8 to 39 fermions held together by a Coulomb-plus-linear potential in two dimensions

N identical fermions move in the two-dimensional continuum at zero total momentum, with H = Σpᵢ²/2m + Σv(rᵢⱼ) over all pairs and v(r) = r − 2/r. Units are ħ = m = 1. They have three spin states. Bound the bottom E of the spectrum when these hold 3 + 3 + 2, 4 + 4 + 3, 10 + 10 + 9 or 13 + 13 + 13 particles.

Bounds are rounded outwards (lower ones down, upper ones up), with each boson energy in the summary rounded up. Gaps come from the printed numbers.

Pairs. At zero total momentum H is the sum over pairs of ap² + v with a = 2/N (Hall–Post), so an even pair is above that operator's lowest even level, and an odd pair above its lowest odd one. Even pairs outnumber odd ones by at most Σ(column − row) over the Young diagram whose columns are the spin populations.
Stars. H is also half the sum, over each choice of a central particle, of the others moving independently around it in ap² + v with a = 1/(N − 1) (Lévy-Leblond). They must fill its levels by Pauli's rule. Let Fₙ be the sum of the lowest n states; labels such as 1p count the levels within a partial wave. A spin state with n particles then contributes [(N − n)Fₙ + nFₙ₋₁]/2.
Upper bounds come from determinants of oscillator orbitals, the lowest being exp(−r²/2s), filled in the order x, y, xx, xy, …. With Q quanta, their internal kinetic energy is (Q + (N − 1))/2s, and their potential energy is a sum of Talmi integrals Iₖ, the means of v in the densities r²ᵏ exp(−r²/2s). As v is concave in r², any tangent α + λr² lies above it, and that solvable problem bounds E from the same side (envelope theory).

N = 3 + 3 + 2. At a = 1/4 the even and odd levels are at least −15.88 and −1.10. The diagram gives 0, so at least 14 of the 28 pairs are odd, and E ≥ 14 × (−15.88) + 14 × (−1.10) ≥ −237.8. At a = 1/7 the lowest states are at or above −27.93 (1s) and −2.70 (1p ×2), so E ≥ 5 F₃ + 6 F₂ + F₁ = 5 × (−33.33) + 6 × (−30.63) + 1 × (−27.93) ≥ −378.4. The determinant has Q = 5 and ⟨H⟩ = 6/s + 12I₀ + 12I₁ + 4I₂. At s = 0.0544, I₀, I₁, … ≈ −10.455, −4.9351, −3.4821, so ⟨H⟩ ≈ 110.3 − 198.6 and E ≤ −88.3. The tangent at r = 0.617 has α ≈ −4.554 and λ ≈ 5.068, so E ≤ 28α + 12√(16λ) ≤ −19.4.

N = 4 + 4 + 3. At a = 2/11 the even and odd levels are at least −21.91 and −1.93. The diagram gives −5, so at least 30 of the 55 pairs are odd, and E ≥ 25 × (−21.91) + 30 × (−1.93) ≥ −606. At a = 1/10 the lowest states are at or above −39.96 (1s), −4.16 (1p ×2) and −4.11 (2s), so E ≥ 7 F₄ + 8 F₃ + 1.5 F₂ = 7 × (−52.39) + 8 × (−48.28) + 1.5 × (−44.12) ≥ −820. The determinant has Q = 10 and ⟨H⟩ = 10/s + (1257/64)I₀ + (403/16)I₁ + (75/32)I₂ + (99/16)I₃ + (105/64)I₄. At s = 0.0457, I₀, I₁, … ≈ −11.46, −5.461, −3.895, −3.078, −2.547, so ⟨H⟩ ≈ 219 − 395 and E ≤ −176. The tangent at r = 0.613 has α ≈ −4.587 and λ ≈ 5.157, so E ≤ 55α + 20√(22λ) ≤ −39.

N = 10 + 10 + 9. At a = 2/29 the even and odd levels are at least −57.97 and −6.24. The diagram gives −98, so at least 252 of the 406 pairs are odd, and E ≥ 154 × (−57.97) + 252 × (−6.24) ≥ −10500. At a = 1/28 the lowest states are at or above −111.99 (1s), −12.34 (1p ×2), −12.32 (2s), −4.22 (1d ×2), −4.17 (2p ×2), −4.15 (3s) and −1.82 (1f ×2), so E ≥ 19 F₁₀ + 20 F₉ + 4.5 F₈ = 19 × (−171.74) + 20 × (−169.92) + 4.5 × (−165.77) ≥ −7408. The determinant has Q = 57 and ⟨H⟩ = 42.5/s + ⟨V⟩. At s = 0.024, ⟨H⟩ ≈ 1770.83 − 3261.78 and E ≤ −1490. The tangent at r = 0.552 has α ≈ −5.159 and λ ≈ 6.851, so E ≤ 406α + 85√(58λ) ≤ −400.

N = 13 + 13 + 13. At a = 2/39 the even and odd levels are at least −77.98 and −8.52. The diagram gives −195, so at least 468 of the 741 pairs are odd, and E ≥ 273 × (−77.98) + 468 × (−8.52) ≥ −25276. At a = 1/38 the lowest states are at or above −151.99 (1s), −16.82 (1p ×2), −16.80 (2s), −5.89 (1d ×2), −5.85 (2p ×2), −5.84 (3s), −2.75 (1f ×2) and −2.69 (2d ×2), so E ≥ 39 F₁₃ + 19.5 F₁₂ = 39 × (−242.63) + 19.5 × (−239.94) ≥ −14142. The determinant has Q = 96 and ⟨H⟩ = 67/s + ⟨V⟩. At s = 0.0206, ⟨H⟩ ≈ 3252.4 − 6001.7 and E ≤ −2749. The tangent at r = 0.553 has α ≈ −5.148 and λ ≈ 6.817, so E ≤ 741α + 134√(78λ) ≤ −724.

Summary. The first bound puts every pair in the even level. The gap is between the best lower bound and the upper one, relative to the trial state's kinetic energy.
N | no Pauli rule | parity | stars | upper bound | gap
3 + 3 + 2 | −444.7 | −237.8 | −378.4 | −88.3 | 136% (parity)
4 + 4 + 3 | −1206 | −606 | −820 | −176 | 196% (parity)
10 + 10 + 9 | −23536 | −10500 | −7408 | −1490 | 334% (stars)
13 + 13 + 13 | −57784 | −25276 | −14142 | −2749 | 350% (stars)
Subtracting the energy of a Gaussian state of as many bosons proves that antisymmetry costs at least −237.8 + 348.3 = 110.5 for N = 8, −606 + 945 = 339 for N = 11, −7408 + 18480 = 11072 for N = 29 and −14142 + 45375 = 31233 for N = 39.